The transverse-field Ising model on a ring of 13 with second-neighbour bonds, at Γ = 1

With Pauli matrices on 13 sites, H = C − Γ Σ Xᵢ and C = Σ J ZᵢZⱼ over 26 bonds:
J = 1 on 1–3, 1–12, 2–4, 2–13, 3–5, 4–6, 5–7, 6–8, 7–9, 8–10, 9–11, 10–12, 11–13
J = −1 on 1–2, 1–13, 2–3, 3–4, 4–5, 5–6, 6–7, 7–8, 8–9, 9–10, 10–11, 11–12, 12–13
Bound the lowest energy E₀.

Bounds are rounded outwards (lower ones down, upper ones up), and the values g(b) are rounded down before they are summed. Errors come from the printed bounds.

C is least, −12, in 26 configurations, such as {1,2,5,6,9,10} down, which frustrates 1–13, 2–3, 4–5, 6–7, 8–9, 10–11, 11–13. So −12 − 13×1 = −25 ≤ E₀ ≤ −13, the energy with every X = 1. Give each site half of its bonds' energy, of size at most ½Σ|J|. Xᵢ anticommutes with that, so E₀ ≥ −13×√(1² + 2²) ≥ −29.069. That ignores frustration. Sharing out only 0.25C, and bounding the rest by C's minimum, E₀ ≥ −0.75×12 − 13×√(1² + 0.5²) ≥ −23.535.

No off-diagonal element is positive, so E₀ ≥ min Hψ/ψ over configurations, for any ψ > 0 (Barta). Take ψ = r^(C/2) with r = 0.72. If flipping site i raises C by 2bᵢ, then Hψ/ψ = Σ g(bᵢ) with g(b) = −b/2 − 0.72ᵇ, which is at least −2.269 at b = 4, −1.519 at 2, −1 at 0, −0.93 at −2, −1.722 at −4. The worst configuration at each value of C:
C | configurations | down spins of the worst | Hψ/ψ
−12 | 26 | {1,2,5,6,9,10} | g(4) + 10g(2) + 2g(0) ≥ −19.459
−8 | 754 | {1,2,5,6,10} | 2g(4) + 6g(2) + 3g(0) + 2g(−2) ≥ −18.512
−4 | 2340 | {1,2,5,6,9,11} | 8g(2) + 2g(0) + 2g(−2) + g(−4) ≥ −17.734
0 | 2550 | {1,2,5,6,8,10} | g(4) + 5g(2) + 2g(0) + 3g(−2) + 2g(−4) ≥ −18.098
4 | 1508 | {1,2,6,8,10} | 2g(4) + 2g(2) + 2g(0) + 4g(−2) + 3g(−4) ≥ −18.462
8 | 702 | {1,2,5,7,9,11} | 4g(2) + 2g(0) + 2g(−2) + 5g(−4) ≥ −18.546
12 | 260 | {1,2,4,6,8,10} | g(4) + g(2) + 2g(0) + 3g(−2) + 6g(−4) ≥ −18.91
16 | 26 | {1,3,5,7,9} | 2g(2) + 4g(−2) + 7g(−4) ≥ −18.812
20 | 26 | {1,3,5,7,9,11} | 2g(0) + 2g(−2) + 9g(−4) ≥ −19.358
So Barta's bound is E₀ ≥ −19.459.

The eigenvector certifies −17.43321 ≤ E₀ ≤ −17.43320. It has mean X ≈ 0.71, and weight ≈ 0.31 on the 26 minima of C. Optimized Barta and Rayleigh bounds, with sizes counted after symmetry, and errors from that upper end relative to the 4.4332 that it gains below −13:
  log ψ ∝ C (1 parameter): −19.445 (45%) and −17.103 (7.4%)
  a weight per bond (2 parameters): −18.640 (27%) and −17.199 (5.3%)
  + ZᵢZⱼ at distance 2 (4 parameters): −17.946 (12%) and −17.394 (0.88%)
  + all ZᵢZⱼ (6 parameters): −17.812 (8.5%) and −17.418 (0.34%)
  + any function of each bᵢ (8 parameters): −17.656 (5.0%) and −17.4249 (0.19%)
Minimizing ⟨H⟩ subject only to ⟨O†O⟩ ≥ 0 needs no enumeration. It gives −18.263 (19%; 19 moments) with O spanned by 1 and single Paulis, −18.263 (19%; 45 moments) with bond ZZ too and −17.576 (3.2%; 317 moments, 0.9 s) with all bond strings.

The two simple lower bounds at other fields, each retuned, with wC shared out among the sites and the rest bounded by C's minimum:
Γ | w | anticommutation ≥ | r | Barta ≥ | E₀ ≤
0.25 | 0.05 | −14.91 | 0.52 | −13.20 | −12.69
3 | 0.8 | −46.60 | 0.8654 | −42.16 | −40.78
10 | 1 | −132.58 | 0.9531 | −131.10 | −130.60